Three different atoms in a one-dimensional trap

Atoms A, B and C of masses 1, 2 and 3 move on a continuous line, each in a harmonic trap with ħ = ω = 1. Pairs repel by gδ(x − x′), with g(AB) = 10, g(AC) = 1 and g(BC) = 2. E is the second level of even parity of the internal motion, without the centre of mass's ½.

Bounds are rounded outwards (lower ones down, upper ones up). Gaps come from the printed numbers.

In mass-scaled coordinates this is a plane oscillator, where a pair of reduced mass μ makes a δ line of strength γ = g√μ: 10√(2/3) = 8.1650 for AB, 1√(3/4) = 0.86603 for AC and 2√(6/5) = 2.1909 for BC. Each ordering fills a wedge of angle φ, with cos²φ = (2/3) × (3/4)/1² = 1/2 (45.00°) for BAC, cos²φ = (2/3) × (6/5)/2² = 1/5 (63.43°) for ABC and cos²φ = (3/4) × (6/5)/3² = 1/10 (71.57°) for ACB. Free levels are 1, 3, 3, 3, 5, 5, 5, 5, …, and hard cores on all three pairs give 1 + 180°/63.43° in ABC, so 3 ≤ E ≤ 3.838.

In the free states with (2, 0), (1, 1) and (0, 2) quanta along and across AB, √π V = 8.1650 × [[1, 0, 0], [0, 0, 0], [0, 0, 1/2]] + 0.86603 × [[3/8, 0.1768, 3/8], [0.1768, 3/4, 0.1768], [3/8, 0.1768, 3/8]] + 2.1909 × [[9/25, 0.1131, 6/25], [0.1131, 12/25, −0.3960], [6/25, −0.3960, 33/50]] ≈ [[9.278, 0.401, 0.851], [0.401, 1.701, −0.714], [0.851, −0.714, 5.853]], with eigenvalues 1.544, 5.804 and 9.485, so first order estimates 3 + 1.544/√π = 3.871, beyond even the hard-core value.

Weinstein weakens each line by letting it act on only n Hermite modes. With G their free resolvent, each negative eigenvalue of 1/γ + G(ε) is a level lifted above ε. Take ε = 3.13 and the mode exp(−x²/2), which leaves 2.63 for the motion across. On one line G = Γ(−1.065)/2Γ(−0.565) = −2.0879. Between lines √π G = Σⱼ C(2j, j) 4⁻ʲ cos²ʲφ/(2j + 1 − ε):
AB and AC: −1/2.13 − (1/4)/0.13 + (3/32)/1.87 + (5/128)/3.87 + (35/2048)/5.87 + …, so the whole series gives G = −1.3134
AB and BC: −1/2.13 − (1/10)/0.13 + (3/200)/1.87 + (1/400)/3.87 + (7/16000)/5.87 + …, so G = −0.6939
AC and BC: −1/2.13 − (1/20)/0.13 + (3/800)/1.87 + (1/3200)/3.87 + 2.73×10⁻⁵/5.87 + …, so G = −0.4807.
On AB, AC and BC, 1/γ + G = [[0.1225 − 2.0879, −1.3134, −0.6939], [−1.3134, 1.1547 − 2.0879, −0.4807], [−0.6939, −0.4807, 0.4564 − 2.0879]], with eigenvalues −3.29, −1.20 and −0.038. Of four free levels under 3.13, one can stay, so E ≥ 3.13. At 3.18, [[−1.352, −1.005, −0.567], [−1.005, −0.320, −0.414], [−0.567, −0.414, −1.018]] lifts two of four, too few.

Rayleigh–Ritz with polynomials in each wedge's polar coordinates gives upper bounds. Gaps are relative to the shift from 3, about 0.501.
n | trial functions | lower | upper | gap | time
1 | hard cores | 3.13 | 3.84 | 142% | 70 ms
2 | 19 | 3.498 | 3.527 | 5.8% | 80 ms
4 | 61 | 3.50107 | 3.50130 | 0.046% | 90 ms
8 | 127 | 3.501241 | 3.501279 | 0.0076% | 0.14 s
16 | 271 | 3.5012686 | 3.5012780 | 0.0019% | 0.30 s
32 | 433 | 3.5012752 | 3.5012780 | 0.00056% | 1.1 s
So 3.5012752 ≤ E ≤ 3.5012780. Eight modes give 3.093 without AB (whose trial ⟨V⟩ is 0.041), 3.415 without AC (whose trial ⟨V⟩ is 0.059) and 3.283 without BC (whose trial ⟨V⟩ is 0.135).

The same methods enclose the other low levels of this symmetry.
level | free | bounds (lower at n = 8) | all cores hard
lowest | 1 | [2.6300, 2.6313] | 1 + 180°/71.57° ≈ 3.515 in ACB
third | 3 | [4.071322, 4.071369] | 1 + 180°/45.00° ≈ 5.000 in BAC
fourth | 3 | [4.5270, 4.5310] | 3 + 180°/71.57° ≈ 5.515 in ACB
fifth | 5 | [5.375260, 5.375268] | 3 + 180°/63.43° ≈ 5.838 in ABC
sixth | 5 | [5.49428, 5.49440] | 1 + 360°/71.57° ≈ 6.030 in ACB

Scaling all couplings:
g(AB), g(AC), g(BC) | lower at n = 16 | upper
1, 0.1, 0.2 | 3.0829541 | 3.0829545
5, 0.5, 1 | 3.3319933 | 3.3319999
20, 2, 4 | 3.6412211 | 3.6412287
100, 10, 20 | 3.7902567 | 3.7902593